Conserved strings in an Ising–XXZ model on a star with five arms

Each site has a spin ½ with Pauli matrices X, Y, Z, and a string is a product of these. Find the lowest eigenvalue E₀, and the next, of
  (a) H = Z₁Z₂ + Z₁Z₃ + 2Z₁Z₄ + 2Z₁Z₅ + 2Z₁Z₆ + 2X₁X₄ + 2Y₁Y₄
  (b) H = −Z₁Z₂ − Z₁Z₃ − Z₁Z₄ − Z₁Z₅ − Z₁Z₆ + 4X₁X₅ + 4Y₁Y₅

Lower bounds are rounded down. Percentages come from the rounded numbers as printed.

(a) A sum Σ aP of mutually anticommuting strings squares to Σ a², so it is at least −√(Σ a²). Splitting the terms into such groups,
  2X₁X₄ + 2Z₁Z₅ ≥ −√(4 + 4) = −2√2
  2Y₁Y₄ + 2Z₁Z₆ ≥ −√(4 + 4) = −2√2
  Z₁Z₂ + Z₁Z₃ + 2Z₁Z₄ ≥ −4 (term by term)
and E₀ ≥ −4 − 4√2 ≥ −9.6569.

The independent strings q₁ = Z₂Z₃, q₂ = Z₁Z₄, q₃ = Z₂Z₅ and q₄ = Z₂Z₆ commute with each other and with every term, so each can be set to ±1. Since Z₁Z₃ = q₁·Z₁Z₂, Z₁Z₅ = q₃·Z₁Z₂, Z₁Z₆ = q₄·Z₁Z₂, Y₁Y₄ = −q₂·X₁X₄, Z₁Z₄ = q₂,
  H = 2q₂ + (1 + q₁ + 2q₃ + 2q₄)Z₁Z₂ + (2 − 2q₂)X₁X₄.
Here Z₁Z₂ and X₁X₄ anticommute. In a sector their sum is traceless, and gives a square root with either sign.

Each row is a sector. Its lowest level is the constant, if any, minus the length of each vector of coefficients.
q₁ q₂ q₃ q₄ | constant | coefficients of Z₁Z₂, X₁X₄ | lowest level
+ + + + | 2 | (6, 0) | −4
+ + + − | 2 | (2, 0) | 0
+ + − + | 2 | (2, 0) | 0
+ + − − | 2 | (−2, 0) | 0
+ − + + | −2 | (6, 4) | −2 − 2√13 ≈ −9.211
+ − + − | −2 | (2, 4) | −2 − 2√5 ≈ −6.472
+ − − + | −2 | (2, 4) | −2 − 2√5 ≈ −6.472
+ − − − | −2 | (−2, 4) | −2 − 2√5 ≈ −6.472
− + + + | 2 | (4, 0) | −2
− + + − | 2 | (0, 0) | 2
− + − + | 2 | (0, 0) | 2
− + − − | 2 | (−4, 0) | −2
− − + + | −2 | (4, 4) | −2 − 4√2 ≈ −7.657
− − + − | −2 | (0, 4) | −6
− − − + | −2 | (0, 4) | −6
− − − − | −2 | (−4, 4) | −2 − 4√2 ≈ −7.657

Each choice of the q's and of the roots' signs holds two states. So E₀ = −2 − 2√13 ≈ −9.2111, with two states. The next level is −2 − 4√2, and the gap is −4√2 + 2√13 ≈ 1.5542. The first bound was 4.8% too low.

(b) Grouping the terms,
  −Z₁Z₄ + 4X₁X₅ ≥ −√(1 + 16) = −√17
  4Y₁Y₅ − Z₁Z₆ ≥ −√(16 + 1) = −√17
  −Z₁Z₂ − Z₁Z₃ − Z₁Z₅ ≥ −3 (term by term)
and E₀ ≥ −3 − 2√17 ≥ −11.2463.

The independent strings q₁ = Z₂Z₃, q₂ = Z₂Z₄, q₃ = Z₁Z₅ and q₄ = Z₂Z₆ commute with each other and with every term, so each can be set to ±1. Since Z₁Z₃ = q₁·Z₁Z₂, Z₁Z₄ = q₂·Z₁Z₂, Z₁Z₆ = q₄·Z₁Z₂, Y₁Y₅ = −q₃·X₁X₅, Z₁Z₅ = q₃,
  H = −q₃ + (−1 − q₁ − q₂ − q₄)Z₁Z₂ + (4 − 4q₃)X₁X₅.
Here Z₁Z₂ and X₁X₅ anticommute. In a sector their sum is traceless, and gives a square root with either sign.

q₁ q₂ q₃ q₄ | constant | coefficients of Z₁Z₂, X₁X₅ | lowest level
+ + + + | −1 | (−4, 0) | −5
+ + + − | −1 | (−2, 0) | −3
+ + − + | 1 | (−4, 8) | 1 − 4√5 ≈ −7.944
+ + − − | 1 | (−2, 8) | 1 − 2√17 ≈ −7.246
+ − + + | −1 | (−2, 0) | −3
+ − + − | −1 | (0, 0) | −1
+ − − + | 1 | (−2, 8) | 1 − 2√17 ≈ −7.246
+ − − − | 1 | (0, 8) | −7
− + + + | −1 | (−2, 0) | −3
− + + − | −1 | (0, 0) | −1
− + − + | 1 | (−2, 8) | 1 − 2√17 ≈ −7.246
− + − − | 1 | (0, 8) | −7
− − + + | −1 | (0, 0) | −1
− − + − | −1 | (2, 0) | −3
− − − + | 1 | (0, 8) | −7
− − − − | 1 | (2, 8) | 1 − 2√17 ≈ −7.246

Each choice of the q's and of the roots' signs holds two states. So E₀ = 1 − 4√5 ≈ −7.9443, with two states. The next level is 1 − 2√17, and the gap is 4√5 − 2√17 ≈ 0.6981. The first bound was 42% too low.